Moments of a positive wave function for a sextic potential in three dimensions

(a) A particle in three dimensions has H = −∇² + V with V = r⁶ − r⁴ − 4r² (ħ²/2m = 1). E₀ is its lowest energy with angular momentum ℓ = 1. Enclose E₀ by the method of Handy and Bessis, with no trial state.
(b) As in (a), with V = r⁶ − 2r⁴ − 4r².

Bounds are rounded outwards (lower ones down, upper ones up). Gaps and percentages come from the rounded numbers as printed.

(a) Writing ψ = rYf(r), with Y a spherical harmonic, makes f a radial function in 5 dimensions, with ∇²f = f″ + 4f′/r and weight r⁴.

The lowest eigenfunction f is positive, so μₙ = (r²ⁿ e^(r²/4 − r⁴/4), f) are moments of a positive measure; set μ₀ = 1. Moving H onto the test function gives Eμₙ = (H(r²ⁿ e^(r²/4 − r⁴/4)), f), which fixes each next moment.

Eμ₀ = 11μ₁/4 − 5μ₀/2 gives μ₁ = (4E + 10)/11. Now μ₁ ≥ 0, that is E ≥ −2.5.

Eμ₁ = −10μ₀ − 9μ₁/2 + 27μ₂/4 gives μ₂ = (16E² + 112E + 620)/297. By Cauchy–Schwarz, μ₀μ₂ − μ₁² ≥ 0, that is −32E² − 116E + 515 ≥ 0. Its real zeros are near −6.21 and 2.5896. It is negative for E ≥ 2.59, so E₀ < 2.59.

Eμ₂ = −28μ₁ − 13μ₂/2 + 43μ₃/4 gives μ₃ = (64E³ + 864E² + 17488E + 46360)/12771. By Cauchy–Schwarz, μ₁μ₃ − μ₂² ≥ 0, that is −128E⁴ − 1360E³ + 22796E² + 117400E − 125375 ≥ 0. Its real zeros are near −17.6, −5.34, 0.9150 and 11.4. It is negative on [−2.5, 0.91], so E₀ > 0.91.

So 0.91 ≤ E₀ ≤ 2.59, a gap of 25% of the height above the bottom of the well (6.67). Numerically (uncertified) E₀ ≈ 1.788. On the same scale the lower bounds −2.50 and 0.91 miss it by 64% and 13%, and the upper by 12%.

(b) The lowest eigenfunction f is positive, so μₙ = (r²ⁿ e^(r²/2 − r⁴/4), f) are moments of a positive measure; set μ₀ = 1. Moving H onto the test function gives Eμₙ = (H(r²ⁿ e^(r²/2 − r⁴/4)), f), which fixes each next moment.

Eμ₀ = 2μ₁ − 5μ₀ gives μ₁ = (E + 5)/2. Now μ₁ ≥ 0, that is E ≥ −5.

Eμ₁ = −10μ₀ − 9μ₁ + 6μ₂ gives μ₂ = (E² + 14E + 65)/12. By Cauchy–Schwarz, μ₀μ₂ − μ₁² ≥ 0, that is −E² − 8E − 5 ≥ 0. Its real zeros are near −7.32 and −0.6834. It is negative for E ≥ −0.68, so E₀ < −0.68.

Eμ₂ = −28μ₁ − 13μ₂ + 10μ₃ gives μ₃ = (E³ + 27E² + 415E + 1685)/120. By Cauchy–Schwarz, μ₁μ₃ − μ₂² ≥ 0, that is −E⁴ − 22E³ + 10E² + 1090E + 2075 ≥ 0. Its real zeros are near −20.0, −6.91, −2.1182 and 7.07. It is negative on [−5, −2.12], so E₀ > −2.12.

So −2.12 ≤ E₀ ≤ −0.68, a gap of 21% of the height above the bottom of the well (6.72). Numerically (uncertified) E₀ ≈ −1.280. On the same scale the lower bounds −5.00 and −2.12 miss it by 55% and 13%, and the upper by 8.9%.